A quantum Hall bilayer at total filling 2/5 of a Landau level that is 90% n = 1 and 10% n = 0, with softened Coulomb repulsion

Spin-polarized electrons, half in each of two infinite planes, are confined to a Landau level that is 90% n = 1 and 10% n = 0, at total filling ν = 2/5, with no tunnelling. Lengths are in magnetic lengths ℓ, and energies in e²/ℓ. The Coulomb law is softened over a length 2. The pair potential is v(r) = 1/√(r² + 4), with transform v̂(k) = 2π exp(−2k)/k. The level's form factor is F = 1 − (9/20)x, with x = k². Between the layers it is v_o = v(√(r² + d²)), for separations d = 0.3, 0.8 and 2. We bound ε, the least interaction energy per particle less the uniform mean field, in this projected model.

Bounds are rounded outwards: lower ones and their terms down, and upper ones (the trial states' energies) up. Gaps and percentages come from the printed numbers.

A particle has on average aₘ ≥ 0 partners of relative angular momentum m in its own layer, and bₘ ≥ 0 in the other. The guiding centres Rⱼ have three nonnegative structure factors s = ⟨|Σⱼσⱼ exp(ik·Rⱼ)|²⟩/N, averaged over angles. In s₊, σ = 1 and the mean density's peak is removed; in s₋, σ = ±1 by layer; and in sₓ, σ flips the layer. With [f] = ∫s f exp(−x/2) dx, x = k² and Laguerre's Lₘ(x),

aₘ = 2/5 − 2(−1)ᵐ + ([Lₘ]₊ + [Lₘ]₋)/2, bₘ = 2/5 + ([Lₘ]₊ − [Lₘ]₋)/2, [Lₘ]ₓ = (−1)ᵐ(2 − bₘ).

The last relation holds because swapping a pair's labels is, by the statistics, swapping its positions. Likewise aₘ = 0 for even m. With U_± = F²(v̂ ± v̂_o)/(8π), ε = ε₀ + ([U₊]₊ + [U₋]₋)/2, where ε₀ = −½∫(U₊ + U₋) exp(−x/2) dx = −0.17465, rounded down. Since s ≥ 0, any W ≤ U has [W] ≤ [U], and any Y ≥ 0 has [Y] ≥ 0. A certificate is a W whose moment the constraints bound from below. Interval arithmetic proves each inequality for all x > 0.

d = 0.3.
W₊ = 0.0008L₀ + 0.000264L₁ + 0.0005325L₂ + 0.000283L₃ + 0.0000775L₄ + 0.0000105L₅ = 0.0019675 − 0.0025405x + 0.0019515x²/2 − 0.000698x³/6 + 0.00013x⁴/24 − 0.0000105x⁵/120 ≤ U₊
W₋ = 0.000391L₀ + 0.000264L₁ + 0.0001675L₂ + 0.000096L₃ + 0.0000395L₄ + 0.0000105L₅ = 0.0009685 − 0.0010975x + 0.0007975x²/2 − 0.000359x³/6 + 0.000092x⁴/24 − 0.0000105x⁵/120 ≤ U₋
Y = 0.000001L₀ ≥ 0

x | 0.5 | 1.2 | 2.3 | 2.4 | 4 | 5.4 | 9.1 | 9.6
U₊ | 0.1024 | 0.0107 | 0.00002 | 0.0001 | 0.0029 | 0.0041 | 0.0037 | 0.0035
W₊ | 0.0009 | 0.0001 | 0.00002 | 0.0001 | 0.0013 | 0.0026 | 0.0037 | 0.0035
U₋ | 0.0008 | 0.0001 | 3×10⁻⁷ | 2×10⁻⁶ | 0.0001 | 0.0001 | 0.0001 | 0.0001
W₋ | 0.0005 | 0.0001 | −0.0001 | −0.0001 | 0.00002 | 0.0001 | −0.0003 | −0.0003
Y | 1×10⁻⁶ | 1×10⁻⁶ | 1×10⁻⁶ | 1×10⁻⁶ | 1×10⁻⁶ | 1×10⁻⁶ | 1×10⁻⁶ | 1×10⁻⁶

So [W₊]₊ + [W₋]₋ − [Y]ₓ = 0.002158 − 0.003935ν + 0.00041b₀ + 0.000528a₁ + 0.000365b₂ + 0.000379a₃ + 0.000187b₃ + 0.000038b₄ + 0.000021a₅, and ε ≥ −0.17465 + 0.00029 = −0.17436.

d = 0.8.
W₊ = 0.0030745L₀ + 0.001626L₁ + 0.00127L₂ + 0.0006545L₃ + 0.000235L₄ + 0.0000605L₅ = 0.0069205 − 0.007372x + 0.0052485x²/2 − 0.0021995x³/6 + 0.0005375x⁴/24 − 0.0000605x⁵/120 ≤ U₊
W₋ = 0.0024225L₀ + 0.001627L₁ + 0.001023L₂ + 0.0005795L₃ + 0.000236L₄ + 0.0000615L₅ = 0.0059495 − 0.006663x + 0.0047925x²/2 − 0.0021385x³/6 + 0.0005435x⁴/24 − 0.0000615x⁵/120 ≤ U₋
Y = 0.000002L₀ − 0.000001L₁ + 0.000001L₂ − 0.000001L₃ + 0.000001L₄ − 0.000001L₅ = 0.000001 + 0.000003x − 0.000006x²/2 + 0.000007x³/6 − 0.000004x⁴/24 + 0.000001x⁵/120 ≥ 0

x | 0.5 | 1.2 | 2.2 | 2.3 | 4 | 5.4 | 8.3 | 9.6
U₊ | 0.09792 | 0.00996 | 2×10⁻⁶ | 0.00002 | 0.00254 | 0.00358 | 0.00335 | 0.00293
W₊ | 0.00385 | 0.00126 | −1×10⁻⁶ | −0.00002 | 0.00118 | 0.00264 | 0.00334 | 0.00278
U₋ | 0.00533 | 0.00084 | 2×10⁻⁷ | 2×10⁻⁶ | 0.00039 | 0.00063 | 0.00073 | 0.00069
W₋ | 0.00317 | 0.00083 | −0.00040 | −0.00044 | 0.00010 | 0.00062 | −0.00078 | −0.00196
Y | 2×10⁻⁶ | 2×10⁻⁶ | 2×10⁻⁶ | 2×10⁻⁶ | 0.00001 | 0.00001 | 0.00002 | 0.00005

So [W₊]₊ + [W₋]₋ − [Y]ₓ = 0.00729 − 0.013841ν + 0.000654b₀ + 0.003253a₁ + 0.000248b₂ + 0.001234a₃ + 0.000076b₃ + 0.000122a₅, and ε ≥ −0.17465 + 0.00087 = −0.17378.

d = 2.
W₊ = 0.0083115L₀ + 0.004981L₁ + 0.003092L₂ + 0.0016715L₃ + 0.000689L₄ + 0.0002165L₅ = 0.0189615 − 0.020018x + 0.0144055x²/2 − 0.0065925x³/6 + 0.0017715x⁴/24 − 0.0002165x⁵/120 ≤ U₊
W₋ = 0.0076895L₀ + 0.004979L₁ + 0.003093L₂ + 0.0016725L₃ + 0.00069L₄ + 0.0002145L₅ = 0.0183385 − 0.020015x + 0.0143955x²/2 − 0.0065775x³/6 + 0.0017625x⁴/24 − 0.0002145x⁵/120 ≤ U₋
Y = 0.000002L₀ − 0.000001L₁ + 0.000001L₂ − 0.000001L₃ + 0.000001L₄ − 0.000001L₅ = 0.000001 + 0.000003x − 0.000006x²/2 + 0.000007x³/6 − 0.000004x⁴/24 + 0.000001x⁵/120 ≥ 0

x | 0.5 | 1 | 1.4 | 1.9 | 2.2 | 4 | 5.7 | 5.8
U₊ | 0.08037 | 0.01470 | 0.00373 | 0.00032 | 1×10⁻⁶ | 0.00174 | 0.00246 | 0.00247
W₊ | 0.01062 | 0.00512 | 0.00231 | 0.00031 | −0.00028 | 0.00086 | 0.00246 | 0.00247
U₋ | 0.02289 | 0.00576 | 0.00170 | 0.00016 | 6×10⁻⁷ | 0.00119 | 0.00186 | 0.00188
W₋ | 0.01000 | 0.00450 | 0.00169 | −0.00031 | −0.00090 | 0.00025 | 0.00186 | 0.00187
Y | 2×10⁻⁶ | 2×10⁻⁶ | 2×10⁻⁶ | 2×10⁻⁶ | 2×10⁻⁶ | 0.00001 | 0.00001 | 0.00001

So [W₊]₊ + [W₋]₋ − [Y]ₓ = 0.019646 − 0.037923ν + 0.000624b₀ + 0.00996a₁ + 0.000003b₁ + 0.003344a₃ + 0.000431a₅ + 0.000003b₅, and ε ≥ −0.17465 + 0.00223 = −0.17242.

Upper bounds come from Hartree–Fock states. In a coherent one every electron is in the layers' even superposition, and in a staggered one each layer has its own shifted copy of the pattern.

State | d = 0.3 | d = 0.8 | d = 2
coherent uniform occupation | −0.0696 | −0.0683 | −0.0630
coherent stripes | −0.1579 (period 5.3) | −0.1553 (period 5.4) | −0.1442 (period 5.4)
coherent triangular Wigner crystal | −0.1632 | −0.1606 | −0.1489
coherent triangular crystal of 2-particle bubbles | −0.1633 | −0.1606 | −0.1490
coherent triangular crystal of 3-particle bubbles | −0.1587 | −0.1563 | −0.1457
staggered stripes | −0.1576 (period 10.5) | −0.1540 (period 9.7) | −0.1472 (period 6.9)
staggered triangular Wigner crystal | −0.1629 | −0.1629 | −0.1626
staggered square Wigner crystal | −0.1636 | −0.1633 | −0.1624
staggered square crystal of 2-particle bubbles | −0.1625 | −0.1607 | −0.1537

Optimized lower bounds follow, first from the pair constraints up to a given m, and last with one group of them left out.

Constraints | d = 0.3 | d = 0.8 | d = 2 | Time
s ≥ 0 alone | −0.1747 | −0.1747 | −0.1747 | –
m ≤ 1 | −0.1747 | −0.1747 | −0.1747 | 0.1 s
m ≤ 3 | −0.1745 | −0.1742 | −0.1736 | 0.2 s
m ≤ 5 | −0.1744 | −0.1738 | −0.1724 | 0.2 s
m ≤ 7 | −0.1744 | −0.1738 | −0.1722 | 0.3 s
m ≤ 11 | −0.1744 | −0.1738 | −0.1722 | 0.5 s
m ≤ 15 | −0.1744 | −0.1737 | −0.1721 | 0.7 s
m ≤ 19 | −0.1743 | −0.1737 | −0.1721 | 1.0 s
m ≤ 19 without the statistics' zeros | −0.1744 | −0.1737 | −0.1721 | –
m ≤ 18 without aₘ ≥ 0 | −0.1746 | −0.1745 | −0.1744 | –
m ≤ 19 without bₘ ≥ 0 | −0.1746 | −0.1740 | −0.1724 | –
m ≤ 19 without sₓ ≥ 0 | −0.1743 | −0.1737 | −0.1721 | –

With gaps relative to the best trial energy:
At d = 0.3, −0.1743 ≤ ε ≤ −0.1636 (6.5%).
At d = 0.8, −0.1737 ≤ ε ≤ −0.1633 (6.4%).
At d = 2, −0.1721 ≤ ε ≤ −0.1626 (5.8%).

The first amplitudes at the relaxations' optima are uncertified, and 0 means under 0.0005.

m | 0 | 1 | 2 | 3 | 4 | 5 | 6 | 7
pseudopotential Vₘ in a layer | 0.327 | 0.290 | 0.261 | 0.237 | 0.217 | 0.201 | 0.187 | 0.176
d = 0.3, Vₘ across | 0.326 | 0.289 | 0.260 | 0.236 | 0.216 | 0.200 | 0.187 | 0.175
d = 0.3, aₘ | 0 | 0 | 0 | 0 | 0 | 0.81 | 0 | 2.22
d = 0.3, bₘ | 0 | 0.66 | 0 | 0 | 0 | 4.13 | 0.04 | 0
d = 0.8, Vₘ across | 0.315 | 0.281 | 0.254 | 0.231 | 0.213 | 0.197 | 0.184 | 0.174
d = 0.8, aₘ | 0 | 0 | 0 | 0 | 0 | 0 | 0 | 3.64
d = 0.8, bₘ | 0 | 0.71 | 0 | 0 | 0.42 | 3.52 | 0 | 0
d = 2, Vₘ across | 0.268 | 0.245 | 0.225 | 0.209 | 0.195 | 0.183 | 0.173 | 0.164
d = 2, aₘ | 0 | 0 | 0 | 0 | 0 | 0 | 0 | 1.28
d = 2, bₘ | 0 | 0 | 1.54 | 0 | 0.59 | 1.87 | 0.03 | 0